Anticommuting sets for a compass model on a sawtooth ring of three triangles

Each site has a spin ½ with Pauli matrices X, Y, Z, and a string is a product of these. Enclose the lowest eigenvalue E₀ of
  (a) H = Y₁Y₂ + Z₁Z₃ + X₁X₅ + X₁X₆ + X₂X₃ + Y₃Y₄ + X₃X₅ + Z₄Z₅ + Y₅Y₆
  (b) H = X₁X₂ + 4X₁X₃ + 4Y₁Y₅ + Z₁Z₆ + Y₂Y₃ + Z₃Z₄ + 4Z₃Z₅ + X₄X₅ + X₅X₆

Bounds are rounded outwards (lower ones down, upper ones up). Percentages come from the rounded numbers as printed.

(a) Giving each term its own lowest eigenvalue, E₀ ≥ −9. These terms anticommute:
  Y₁Y₂ with Z₁Z₃, X₁X₅, X₁X₆, X₂X₃
  Z₁Z₃ with X₁X₅, X₁X₆, X₂X₃, Y₃Y₄, X₃X₅
  X₁X₅ with Z₄Z₅, Y₅Y₆
  X₁X₆ with Y₅Y₆
  X₂X₃ with Y₃Y₄
  Y₃Y₄ with X₃X₅, Z₄Z₅
  X₃X₅ with Z₄Z₅, Y₅Y₆
  Z₄Z₅ with Y₅Y₆
A sum Σ aP of mutually anticommuting strings squares to Σ a², so it is at least −√(Σ a²). Splitting the terms into such groups,
  Y₁Y₂ + X₂X₃ ≥ −√(1 + 1) = −√2
  Z₁Z₃ + Y₃Y₄ + X₃X₅ ≥ −√(1 + 1 + 1) = −√3
  X₁X₅ + Z₄Z₅ + Y₅Y₆ ≥ −√(1 + 1 + 1) = −√3
  X₁X₆ ≥ −1
and E₀ ≥ −1 − √2 − 2√3 ≥ −5.8784.

Putting a = ⟨P⟩ gives Σ⟨P⟩² ≤ 1 on any such set. These inequalities can be added with weights, even where the sets overlap. The weighted sets
  1 × {Y₁Y₂, Z₁Z₃, X₂X₃}
  2 × {Z₁Z₃, X₂X₃, Y₃Y₄}
  2 × {Y₃Y₄, X₃X₅, Z₄Z₅}
  3 × {Y₁Y₂, Z₁Z₃, X₁X₆}
  3 × {X₁X₅, Z₄Z₅, Y₅Y₆}
  1 × {X₃X₅, Z₄Z₅, Y₅Y₆}
add up to 4⟨Y₁Y₂⟩² + 6⟨Z₁Z₃⟩² + 3⟨X₁X₅⟩² + 3⟨X₁X₆⟩² + 3⟨X₂X₃⟩² + 4⟨Y₃Y₄⟩² + 3⟨X₃X₅⟩² + 6⟨Z₄Z₅⟩² + 4⟨Y₅Y₆⟩² ≤ 12. By Cauchy–Schwarz, with each squared coupling divided by its coefficient in that sum,
  ⟨H⟩² ≤ 12·(1/4 + 1/6 + 1/3 + 1/3 + 1/3 + 1/4 + 1/3 + 1/6 + 1/4) = 29,
so E₀ ≥ −√29 ≥ −5.3852.

For an upper bound, take these blocks side by side (unnormalized, with Z = 1 on ↑):
  3|↑↑↑⟩ + (−4 − 2i)|↑↑↓⟩ + 5|↑↓↑⟩ + (−5 − 3i)|↑↓↓⟩ − 6|↓↑↑⟩ + (4 + 2i)|↓↑↓⟩ − 4|↓↓↑⟩ + (3 + i)|↓↓↓⟩ on sites 1, 2 and 3, with ⟨X₁⟩ = −76/85, ⟨X₃⟩ = −73/85, ⟨Y₃⟩ = −37/85, ⟨Y₁Y₂⟩ = −6/17, ⟨Z₁Z₃⟩ = −21/85, ⟨X₂X₃⟩ = −69/85
  3|↑↑↑⟩ + 2|↑↑↓⟩ + 3|↑↓↑⟩ + 4|↑↓↓⟩ + 4i|↓↑↑⟩ + 3i|↓↑↓⟩ + 2i|↓↓↑⟩ + 3i|↓↓↓⟩ on sites 4, 5 and 6, with ⟨Y₄⟩ = ⟨X₆⟩ = 18/19, ⟨X₅⟩ = 17/19, ⟨Z₄Z₅⟩ = ⟨Y₅Y₆⟩ = −6/19
A term's mean is the product of its parts' means in the blocks. This gives ⟨H⟩ = −6/17 − 21/85 + (−76/85)·(17/19) + (−76/85)·(18/19) − 69/85 + (−37/85)·(18/19) + (−73/85)·(17/19) − 6/19 − 6/19 = −7867/1615 ≤ −4.8712.

Hence −5.3852 ≤ E₀ ≤ −4.8712, a gap of 11% of the trial energy's depth below the spectrum's mean (at 0). Numerically (uncertified) E₀ ≈ −5.0922, so the lower bound has 57% of the slack.

(b) Term by term, E₀ ≥ −18. These terms anticommute:
  X₁X₂ with Y₁Y₅, Z₁Z₆, Y₂Y₃
  X₁X₃ with Y₁Y₅, Z₁Z₆, Y₂Y₃, Z₃Z₄, Z₃Z₅
  Y₁Y₅ with Z₁Z₆, Z₃Z₅, X₄X₅, X₅X₆
  Z₁Z₆ with X₅X₆
  Y₂Y₃ with Z₃Z₄, Z₃Z₅
  Z₃Z₄ with X₄X₅
  Z₃Z₅ with X₄X₅, X₅X₆
Grouping the terms,
  X₁X₂ + Y₂Y₃ ≥ −√(1 + 1) = −√2
  4X₁X₃ + 4Z₃Z₅ + 4Y₁Y₅ ≥ −√(16 + 16 + 16) = −4√3
  Z₃Z₄ + X₄X₅ ≥ −√(1 + 1) = −√2
  X₅X₆ + Z₁Z₆ ≥ −√(1 + 1) = −√2
and E₀ ≥ −3√2 − 4√3 ≥ −11.1709.

The weighted sets
  5 × {X₁X₃, Y₂Y₃, Z₃Z₄}
  1 × {X₁X₃, Y₂Y₃, Z₃Z₅}
  10 × {X₁X₃, Y₁Y₅, Z₃Z₅}
  4 × {Y₁Y₅, Z₃Z₅, X₄X₅}
  3 × {Y₁Y₅, Z₃Z₅, X₅X₆}
  4 × {X₁X₂, Y₁Y₅, Z₁Z₆}
  1 × {Y₁Y₅, Z₁Z₆, X₅X₆}
add up to 4⟨X₁X₂⟩² + 16⟨X₁X₃⟩² + 22⟨Y₁Y₅⟩² + 5⟨Z₁Z₆⟩² + 6⟨Y₂Y₃⟩² + 5⟨Z₃Z₄⟩² + 18⟨Z₃Z₅⟩² + 4⟨X₄X₅⟩² + 4⟨X₅X₆⟩² ≤ 28. By Cauchy–Schwarz,
  ⟨H⟩² ≤ 28·(1/4 + 16/16 + 16/22 + 1/5 + 1/6 + 1/5 + 16/18 + 1/4 + 1/4) = 54509/495,
so E₀ ≥ −10.4938.

For an upper bound, start from the uniform mixture with X₁X₂ = X₁X₃ = X₄X₅ = X₅X₆ = −1. With c = cos θ and s = sin θ, U = exp(iθG/2) has U†PU = cP + i·sPG if P anticommutes with G. Apply U in turn for
  G = Z₃Y₅X₆, c₁ = 4/5, s₁ = 3/5
  G = Z₁X₂Y₅, c₂ = 15/17, s₂ = −8/17
Only products of the fixed strings have nonzero means in the starting state, so ⟨X₁X₂⟩ = −c₂ = −15/17, ⟨X₁X₃⟩ = ⟨X₄X₅⟩ = ⟨X₅X₆⟩ = −c₁c₂ = −12/17, ⟨Y₁Y₅⟩ = s₂ = −8/17, ⟨Z₁Z₆⟩ = ⟨Y₂Y₃⟩ = ⟨Z₃Z₄⟩ = 0, ⟨Z₃Z₅⟩ = −s₁c₂ = −9/17. This gives ⟨H⟩ = −15/17 + 4·(−12/17) + 4·(−8/17) + 4·(−9/17) − 12/17 − 12/17 = −155/17 ≤ −9.1176.

Hence −10.4938 ≤ E₀ ≤ −9.1176, a gap of 15% of the trial energy's depth below the spectrum's mean (at 0). Numerically E₀ ≈ −9.8237, so the upper bound has 51% of the slack.